Error bounds on the electric field gradient at Cl in BeCl⁺

BeCl⁺ has a bond of 1.73 Å, with z pointing from Be to Cl. Ĥ is the Coulomb Hamiltonian of 8 electrons (12 more are frozen) in 8 orbitals: 5σ² 6σ² 2π⁴ of Hartree–Fock (RHF) in cc-pVTZ, and the 4 virtual combinations closest to the ANO-RCC-MB space. Its rounded integrals define a finite-basis problem, not the continuum one. Energies are in mEh, with totals counted from E(RHF) = −473.876 Eh. The Fock levels are 5σ −1324 (81% on Cl), 6σ −788 (88% on Cl), 2π −704 (90% on Cl), 7σ −292 (98% on Be), 3π −140 (90% on Be) and 8σ 140 (71% on Be). Percentages are uncertified weights of orbitals on atoms and, below, of vectors in excitations i → a of the RHF determinant (only the largest are listed).

ψ is the lowest of 492 ¹A₁ states (in C₂v), and A is the electric field gradient at Cl, Σq(3z² − r²)/r⁵ over all other charges q, about that nucleus (in a.u.). Operators are projected on these states. Enclose ⟨A⟩ in ψ from the means E, a and standard deviations σ, Δ of Ĥ, A in trial states φ: configuration interaction with at most a given number of unpaired electrons, the seniority. A sharp floor under the second level may be used. Bounds are rounded outwards. Widths are taken from the printed bounds; other table entries, intermediate steps and diagnostics use unrounded values.

As an exception, ratios quoted in the text come from the printed numbers. Bounds on sin θ are rounded up, and the worst-case cos θ down.

The one-electron matrix of A has the rounded eigenvalues −6.5, −0.06, −0.02 (×2), −0.01, 0.02, 2.85 (×2), and the nuclei and frozen electrons add 0.26. Filling the unrounded ones from either end with 4 pairs gives A₋ = −13 ≤ A ≤ A₊ = 11.7. Shell by shell, RHF gives 0.260 (nuclei and frozen electrons) − 2×0.083 (5σ) − 2×4.233 (6σ) + 4×2.353 (2π) ≈ 1.04. The determinant's Δ² = 2×2.85² (6σ → 8σ) + 4×1.09² (2π → 3π) + 2×1.08² (6σ → 7σ) + … ≈ 4.85², and its σ² = 167² is 25% 2π² → 3π², 21% 6σ 2π → 3π 8σ and 14% 5σ 2π → 3π 8σ. The second ¹A₁ level (88% 6σ → 7σ), rounded down, is β = 208. A verified Cholesky factorization of Ĥ − β plus a rank-one term proves that only ψ lies below it (this step needs the whole matrix, and is not timed below).

Write ψ = φ cos θ + χ sin θ, with χ ⊥ φ. Any admixture of levels above β adds to the spread of φ's energy, so (Temple, Eckart) tan θ ≤ σ/(β − E), which for seniority 0 is 136.3/(208 + 6.9): at worst, sin θ = 0.5357 and cos θ = 0.8444. If B ⪰ 0 has mean b in φ, Cauchy–Schwarz gives ⟨B⟩ ≥ ⟨ψ|B|φ⟩²/b ≥ (b cos θ − Δ sin θ)²/b for a positive bracket (Weinhold). Here a = 1.03 and Δ = 4.714. For B = A + 13 the bracket is 14.03×0.8444 − 4.714×0.5357 = 9.32, so ⟨A⟩ ≥ −13 + 9.32²/14.03 ≈ −6.9. For B = 11.7 − A the bracket is 10.67×0.8444 − 4.714×0.5357 = 6.48, so ⟨A⟩ ≤ 11.7 − 6.48²/10.67 ≈ 7.8.

The same steps for each trial state, with the milliseconds taken to find it, give:
φ | dimension | ms | E | σ | a | Δ | sin θ ≤ | lower | upper
RHF | 1 | <0.1 | 0.0 | 167 | 1.04 | 4.85 | 0.626 | −8.6 | 9.1
seniority 0 | 70 | 0.7 | −6.9 | 136 | 1.03 | 4.71 | 0.536 | −6.9 | 7.8
seniority 2 | 230 | 4 | −9.2 | 128 | 0.99 | 4.66 | 0.508 | −6.3 | 7.4
seniority 4 | 398 | 12 | −24.1 | 28.9 | 0.79 | 4.94 | 0.124 | −0.7 | 2.2
seniority 6 | 478 | 20 | −24.5 | 4.78 | 0.79 | 4.95 | 0.0206 | 0.57 | 1.00

The RHF value, 1.038, is first excluded by seniority 6, and that proves that correlation in this space lowers ⟨A⟩ by 0.03 to 0.47 a.u. ⟨A⟩ is positive, as seniority 6 is the first to prove. The width at seniority 6 is 171% of 0.251, the distance from RHF's 1.038 to the uncertified true 0.787.

Diagonalization (uncertified) gives E₀ = −24.52 and ⟨A⟩ = 0.787, and locates the slack. For some of the trial states, the table compares the bound on sin θ that an exact E₀ would allow with the true value, and then shows what the error χ is made of and how much it changes ⟨A⟩:
φ | E − E₀ | Eckart's √((E − E₀)/(β − E₀)) | true sin θ | χ | unsigned cosine of χ and (A − a)φ | linear term, sin 2θ ⟨χ, Aφ⟩ | ⟨A⟩ − a
seniority 0 | 18 | 0.28 | 0.15 | 76% doubles | 0.14 | −0.20 | −0.24
seniority 2 | 15 | 0.26 | 0.13 | 85% doubles | 0.13 | −0.17 | −0.20
seniority 4 | 0.44 | 0.044 | 0.017 | 82% triples | 0.0021 | −0.00035 | −0.00046
seniority 6 | 0.0074 | 0.0057 | 0.0016 | 93% quadruples | 0.0049 | 7.8×10⁻⁵ | 7.6×10⁻⁵

At seniority 2, the bound on sin θ is 3.9 times the truth: it allows for an error only 233 above E₀, while the root-mean-square excitation is 960. For seniority 2, (A − a)φ is 99% singles and χ mainly doubles, and taking the two as parallel overstates the linear term 7.7-fold.

With seniority 6's sin θ ≤ 0.0206, other observables are bounded too:
observable | range | RHF | a | Δ | lower | upper
Be–Cl midpoint density, the density of all electrons halfway between those nuclei (in a₀⁻³) | [0, 0.199] | 0.1903 | 0.1882 | 0.0309 | 0.1868 | 0.1895
quadrupole moment Θ_zz, ½Σq(3z² − r²) over all charges q, about the centre of nuclear charge (in ea₀²) | [−47.6, 15.5] | 13.28 | 12.82 | 2.94 | 12.67 | 12.95

Varying Be–Cl, with new orbitals, seniority 6 gives:
Be–Cl | β − E | σ | sin θ ≤ | range | a | Δ | lower | upper
1.50 Å | 272 | 4.25 | 0.0157 | [−13.1, 12.4] | −0.68 | 4.74 | −0.84 | −0.53
1.73 Å | 233 | 4.78 | 0.0206 | [−13, 11.7] | 0.79 | 4.95 | 0.57 | 1.00
2.00 Å | 181 | 4.67 | 0.0259 | [−12.6, 11.3] | 2.33 | 4.78 | 2.07 | 2.59
2.30 Å | 136 | 3.80 | 0.0279 | [−11.9, 11.1] | 3.95 | 4.26 | 3.70 | 4.20
2.80 Å | 113 | 1.32 | 0.0117 | [−10.9, 11.3] | 5.98 | 2.84 | 5.91 | 6.06

So ⟨A⟩ rises at each step from 1.50 Å to 2.80 Å, and it has opposite signs at 1.50 Å and 1.73 Å.